A Landau-level droplet of five spin-polarized fermions at L = 34 with inverse-square repulsion: bounds from smaller clusters

Five spin-polarized fermions in the plane are restricted to one Landau level, with orbitals of angular momentum 0, 1, 2, … and total angular momentum L = 34, which leaves 333 states. A pair of relative angular momentum m (odd) has the energy V_m = 1/m, which is 1/r² in the lowest level, scaled. Bound the least interaction energy E.

Bounds are rounded outwards (lower ones down, upper ones up), the certificate's constant down, and the first term of each S(x) up. Gaps come from the printed numbers.

The energy is Σ V_m n_m, where n_m ≥ 0 is the mean number of pairs with that m, so conditions on the n_m bound it from below. The m of the 10 pairs sum to 5/2 times the part of L that isn't in the centre of mass, so Σ m n_m ≤ 5·34/2 = 85, a mean m ≤ 17/2. The optimum, on the convex hull of V_m, is n₇ = 2.5 and n₉ = 7.5, with V₇ = 1/7 and V₉ = 1/9, so E ≥ 2.5·(1/7) + 7.5·(1/9) → 1.19.

The guiding-centre structure factor at wave number √x is a mean square. Averaged over directions, that says S(x) = 2.5 exp(x/2) + Σ n_m L_m(x) ≥ 0, with Laguerre's L_m. With the first term rounded up, that optimum has S(0.4) ≈ 3.06 + 2.5·(−0.458) + 7.5·(−0.492) ≈ −1.8. Imposing it at 19 points up to x = 5 gives 1.47, at n₅ ≈ 4.57, n₇ ≈ 2.79, n₁₅ ≈ 1.14 and n₁₇ ≈ 1.50 (rounded afterwards). The rounded certificate is V_m ≥ 0.3352 − 0.0156 m + 0.154 L_m(0.4) + 0.0245 L_m(0.5) for m = 1, 3, …, 33, so E ≥ 10·0.3352 − 0.0156·85 − 0.154·3.06 − 0.0245·3.22 ≥ 1.47.

Clusters give another bound. Let e_k(M) be the least energy of k particles with angular momentum M. Any k of the five have the same energy per pair as the whole, and a mean internal M ≤ 34(k − 1)/4, so the lower convex hull of e_k over all M ≤ 34 bounds that energy. Only M near the mean are listed, but the hull also takes in the others, bounded by diagonalization or by the hull for k − 1.
k = 3, mean M ≤ 17: for M = 12 to 22, e₃ ≥ 0.55, 0.55, 0.5452, 0.4305, 0.4305, 0.4269, 0.3541, 0.3541, 0.3525, 0.3007, 0.3007. The hull rests on M = 15 and 18, so E ≥ (10/3)·[(1/3)·0.4305 + (2/3)·0.3541] ≥ 1.26.
k = 4, mean M ≤ 51/2: for M = 21 to 30, e₄ ≥ 1.1829, 1.026, 1.026, 1.0003, 0.9858, 0.8515, 0.8515, 0.836, 0.8281, 0.7266. The hull rests on M = 22 and 26, so E ≥ (10/6)·[(1/8)·1.026 + (7/8)·0.8515] ≥ 1.45.

From above, the best single configuration, in the orbitals 0, 7, 8, 9, 10, has n₁, n₃, …, n₁₅ ≈ 0.61, 2.06, 2.31, 1.03, 0.60, 0.59, 0.64, 0.91 and, from all its unrounded n_m, E ≤ 2.21. Diagonalization gives 0.003, 2.32, 1.78, 1.50, 1.12, 0.85, 0.68, 0.61 and E ≤ 1.71.
bound | largest matrix | E ≥ | gap/1.71 | time
pairs | 1 | 1.19 | 30% | –
pairs and S(x) | 1 | 1.47 | 14% | 7 ms
k = 3 | 40 | 1.26 | 26% | 10 ms
k = 4 | 249 | 1.45 | 15% | 60 ms

For L = 31 to 36, the best of these methods, rerun at each L, put E in [1.62, 1.89], [1.56, 1.85], [1.51, 1.80], [1.47, 1.71], [1.43, 1.61], [1.40, 1.61].